A particle in a polyiamond of 44 triangles

·· ·· ·· ·· ·· ·· ·· ▲A ·· ▲B ▼C ··
·· ·· ·· ·· ·· ·· ·· ▼D ▲E ▼F ▲G ··
·· ▲H ·· ▲I ▼J ▲K ▼L ▲M ▼N ▲O ·· ▲P
▲Q ▼R ▲S ▼T ▲U ▼V ▲W ▼X ▲Y ▼Z ▲a ▼b
▼c ·· ·· ▲d ▼e ▲f ▼g ▲h ▼i ▲j ▼k ··
·· ·· ·· ▼l ▲m ▼n ▲o ▼p ▲q ▼r ·· ··

These equilateral triangles of side 1 are joined along their common edges. Bound the lowest eigenvalue λ₁ of the continuum −∇² with hard walls. Which corners limit the accuracy?

Bounds are rounded outwards (lower ones down, upper ones up), and the tabulated levels μ are rounded down. Gaps come from the printed bounds.

The area is 11√3, so Faber–Krahn gives λ₁ ≥ 0.9535. Along the three lattice directions, chord lengths ℓ are at most (6, 6, 4) in W and X; (6, 4, 4) in M, N, U, V, Y, Z, a, f, g and n; (4, 4, 4) in K, L, O, e, h, i, j, k, o, p, q and r. Each chord costs at least π²/ℓ², |∇ψ|² is 2/3 of the three squared derivatives' sum, and no triangle, listed or not, has a smaller Σ1/ℓ² than the first, so λ₁ ≥ (2π²/3)(1/36 + 1/36 + 1/16) ≥ 0.7767.

Crouzeix–Raviart functions are linear on each triangle and match only at edge midpoints. Their lowest level μ obeys μu = 16u − 4s, where s sums u over the other edges of an edge's two triangles. By Collatz–Wielandt, the largest s/u for any positive u on the 52 inner edges bounds μ from below:

edge | u | s | s/u ≤
AD | 5 | 15 | 3.000
BC | 3 | 8 | 2.667
BF | 8 | 3 + 17 + 7 = 27 | 3.375
DE | 15 | 5 + 17 + 32 = 54 | 3.600
EF | 17 | 8 + 15 + 32 + 7 = 62 | 3.648
EN | 32 | 15 + 17 + 51 + 34 = 117 | 3.657
FG | 7 | 8 + 17 = 25 | 3.572
HR | 4 | 5 + 9 = 14 | 3.500
IJ | 16 | 25 + 32 = 57 | 3.563
IT | 25 | 16 + 23 + 50 = 89 | 3.560
JK | 32 | 16 + 38 + 63 = 117 | 3.657
KL | 38 | 32 + 63 + 45 = 140 | 3.685
KV | 63 | 32 + 38 + 72 + 90 = 232 | 3.683
LM | 45 | 38 + 51 + 76 = 165 | 3.667
MN | 51 | 32 + 45 + 76 + 34 = 187 | 3.667
MX | 76 | 45 + 51 + 96 + 88 = 280 | 3.685
NO | 34 | 32 + 51 + 40 = 123 | 3.618
OZ | 40 | 34 + 69 + 43 = 146 | 3.650
Pb | 6 | 21 | 3.500
QR | 5 | 4 + 2 + 9 = 15 | 3.000
Qc | 2 | 5 | 2.500
RS | 9 | 4 + 5 + 23 = 32 | 3.556
ST | 23 | 25 + 9 + 50 = 84 | 3.653
TU | 50 | 25 + 23 + 72 + 62 = 182 | 3.640
UV | 72 | 63 + 50 + 62 + 90 = 265 | 3.681
Ue | 62 | 50 + 72 + 39 + 67 = 228 | 3.678
VW | 90 | 63 + 72 + 96 + 99 = 330 | 3.667
WX | 96 | 76 + 90 + 99 + 88 = 353 | 3.678
Wg | 99 | 90 + 96 + 86 + 91 = 363 | 3.667
XY | 88 | 76 + 96 + 69 + 82 = 323 | 3.671
YZ | 69 | 40 + 88 + 82 + 43 = 253 | 3.667
Yi | 82 | 88 + 69 + 82 + 62 = 301 | 3.671
Za | 43 | 40 + 69 + 21 + 27 = 157 | 3.652
ab | 21 | 6 + 43 + 27 = 76 | 3.620
ak | 27 | 43 + 21 + 33 = 97 | 3.593
de | 39 | 62 + 14 + 67 = 143 | 3.667
dl | 14 | 39 + 12 = 51 | 3.643
ef | 67 | 62 + 39 + 86 + 59 = 246 | 3.672
fg | 86 | 99 + 67 + 59 + 91 = 316 | 3.675
fn | 59 | 67 + 86 + 29 + 34 = 216 | 3.662
gh | 91 | 99 + 86 + 82 + 66 = 333 | 3.660
hi | 82 | 82 + 91 + 66 + 62 = 301 | 3.671
hp | 66 | 91 + 82 + 37 + 33 = 243 | 3.682
ij | 62 | 82 + 82 + 33 + 31 = 228 | 3.678
jk | 33 | 27 + 62 + 31 = 120 | 3.637
jr | 31 | 62 + 33 + 18 = 113 | 3.646
lm | 12 | 14 + 29 = 43 | 3.584
mn | 29 | 59 + 12 + 34 = 105 | 3.621
no | 34 | 59 + 29 + 37 = 125 | 3.677
op | 37 | 66 + 34 + 33 = 133 | 3.595
pq | 33 | 66 + 37 + 18 = 121 | 3.667
qr | 18 | 31 + 33 = 64 | 3.556

So μ ≥ 16 − 4×70/19 = 24/19, from KL and MX. Liu's bound 1/λ₁ ≤ 1/μ + (0.1893h)² allows for what such functions miss on triangles of side h. With h = 1 it gives λ₁ ≥ 1.208. From above, take a continuous piecewise linear ψ with these values on the lattice with h = 1/2, where dots lie on the wall:

                                 ·       ·   ·   ·
                               ·   ·   ·   0   ·
                             ·   0   ·   0   ·
                               ·   1   1   0   ·
         ·       ·   ·   ·   ·   ·   3   ·   ·   ·
       ·   ·   ·   3   6   7   8   8   5   ·   ·   ·
     ·   0   ·   4   8  12  14  14  12   7   ·   0   ·
   ·   0   0   2   7  13  17  19  17  13   7   2   ·
 ·   0   ·   ·   ·  10  17  20  20  17  11   5   ·
   ·   ·       ·   6  13  17  19  17  13   6   ·
     ·       ·   3   8  12  14  14  11   6   ·
               ·   3   5   7   8   7   4   ·
                 ·   ·   ·   ·   ·   ·   ·

With Σψ² = 6401 and Σψψ′ = 17445 over neighbouring pairs, λ₁ ≤ 32(19203 − 17445)/(19203 + 17445) ≤ 1.536. On finer meshes, the same two methods give:

h | edges | μ | lower | upper | gap/upper | time
1/2 | 236 | 1.405 | 1.387 | 1.526 | 9.1% | 20 ms
1/4 | 1000 | 1.4338 | 1.429 | 1.479 | 3.4% | 30 ms
1/8 | 4112 | 1.4454 | 1.444 | 1.464 | 1.4% | 90 ms
1/16 | 16672 | 1.450199 | 1.4499 | 1.4575 | 0.52% | 1.4 s (also bounding λ₂ to λ₅)

The finest mesh also proves λ₂ ≥ ρ = 3.32. For a normalized trial state u of energy Λ < ρ and a field σ with div σ = −Λu, let η² = ∫|σ − ∇u|². Lehmann–Goerisch gives 1/λ₁ ≤ 1/Λ + ρη²/(Λ²(ρ − Λ)).

degree | triangles | η² | lower | upper Λ | gap/upper | time
2 | 176 | 0.014 | 1.439 | 1.464 | 1.7% | 20 ms
4 | 176 | 0.0036 | 1.4495 | 1.4559 | 0.44% | 50 ms
2 | 360, graded | 0.0019 | 1.4519 | 1.45531 | 0.23% | 30 ms
4 | 544, graded | 1.7×10⁻⁵ | 1.453656 | 1.453687 | 0.0021% | 0.1 s

At a corner of angle θ, ψ grows as r to the power 180°/θ. With degree 4 and no grading, the small triangles that touch singular corners hold these shares of η²:

corner shared by | angle | exponent | share
STUde | 300° | 3/5 | 47.5%
DELMN | 300° | 3/5 | 25.1%
OPZab | 300° | 3/5 | 17.9%
EFGNO | 300° | 3/5 | 5.6%
HIRST | 300° | 3/5 | 2.9%
ABDEF | 300° | 3/5 | 0.5%
the other ten together | – | – | 0.1%

The rest of the mesh holds 0.4%.